Flux 0 or π in the Hubbard model on a chain with four-rings, pentagons and four sites per cell

Spin-½ electrons move on an infinite one-dimensional lattice with sites A, B, C and D in each cell. Each cell's bonds, with the far end's cell offset in brackets, are of three types:
  α: A–B, A–D, A–B(1), A–D(1)
  β: B–C, C–D
  γ: C–C(1)
Coordination numbers are 4 for A and C, and 3 for B and D.

  H = −Σ_bonds t T_ij + Σ_sites U d_i,

with T_ij = Σ_σ (c†_iσ c_jσ + h.c.), n_i = n_i↑ + n_i↓ and d_i = n_i↑ n_i↓. Here t = 1 and U = 3. In a second model t has the opposite sign on C–D, in every cell. Which has the lower ground-state energy per site e, at n = 1/4, 1/2, 1, 5/4 and 3/2 electrons per site?

Bounds are rounded outwards (lower ones down, upper ones up). Gaps come from the printed numbers.

Only the product of signs around a ring matters. The mean diagonal element of the k-th power of the matrix −t_ij sums closed walks of k steps. For k = 2 to 6 it is 3.5, 0, 27.5, −10 and 245 in the first model, and 3.5, 0, 19.5, 0 and 125 in the second, so rings of four sites tell them apart.

Lower bounds come from Anderson's argument. In a symmetry-averaged state equivalent terms have equal means, so one cell of H − μ Σ n_i has the same mean as any cluster operator h with the same total coefficient for each type of term. That mean is at least the lowest level of h over all particle numbers. The equivalent sites are B ~ D. In the second model the symmetries may change signs of c, so within a type a hopping on a reversed bond counts with a minus sign. The coefficients are optimized on the sites A0 B0 C0 C1, and then on A0 C0 A1 B1 C1 D1 C2, there with T_ij and S_i·S_j allowed on further pairs (S_i the spin at i), in 1 s a point. Sites are named by position, so B1 is site B of cell 1. Upper bounds are from matrix-product states of bond dimension up to 56. The gap between the two is given relative to the energy that the upper bound gains over uncorrelated sites, filled at random so as to minimize just the on-site terms.

For the first model at n = 1, with sites numbered from 1 as listed, the coefficients on four sites, at μ = 1.5, round to
  h = −4 T_12 − 2 T_23 − T_34 + 3 d_1 + 6 d_2 + 3.5 d_3 − 0.5 d_4 − 1.5 n_1 − 3 n_2 − 1.75 n_3 + 0.25 n_4.
With 0, 1, 2, … electrons the lowest levels are about 0.00, −6.82, −11.84, −13.44, −14.138, −13.44, −11.84, −6.82, 0.00. The proved minimum gives e ≥ [−14.1380 + 1.5 × 4]/4 ≥ −2.035.

The table's other lower bounds, including all those on 7 sites, come from separate certificates that are not shown. Unless stated otherwise, what follows uses the better lower bound in each row.
n | model | lower bound, 4 sites | lower bound, 7 sites | upper bound | uncorrelated sites | gap
1/4 | first | −0.880 | −0.852 | −0.753 | 0 | 13%
1/4 | second | −0.880 | −0.700 | −0.637 | 0 | 9.9%
1/2 | first | −1.618 | −1.229 | −1.057 | 0 | 16%
1/2 | second | −1.618 | −1.256 | −1.047 | 0 | 20%
1 | first | −2.035 | −1.024 | −0.838 | 0 | 22%
1 | second | −2.035 | −1.195 | −1.040 | 0 | 15%
5/4 | first | −1.232 | −0.467 | −0.313 | 0.750 | 14%
5/4 | second | −1.232 | −0.659 | −0.417 | 0.750 | 21%
3/2 | first | −0.118 | 0.190 | 0.317 | 1.500 | 11%
3/2 | second | −0.118 | 0.244 | 0.454 | 1.500 | 20%

The second energy minus the first lies, at
  n = 1/4: between −0.700 + 0.753 = 0.053 and −0.637 + 0.852 = 0.215, so the first model is lower.
  n = 1/2: between −1.256 + 1.057 = −0.199 and −1.047 + 1.229 = 0.182, so these bounds do not decide. The trial energies differ by 0.01.
  n = 1: between −1.195 + 0.838 = −0.357 and −1.040 + 1.024 = −0.016, so the second model is lower.
  n = 5/4: between −0.659 + 0.313 = −0.346 and −0.417 + 0.467 = 0.05, so these bounds do not decide. The trial energies differ by −0.104.
  n = 3/2: between 0.244 − 0.317 = −0.073 and 0.454 − 0.190 = 0.264, so these bounds do not decide. The trial energies differ by 0.137.
The 4-site bound has no ring in it, so it cannot tell the models apart. By continuity the two energies cross between n = 1/4 and 1.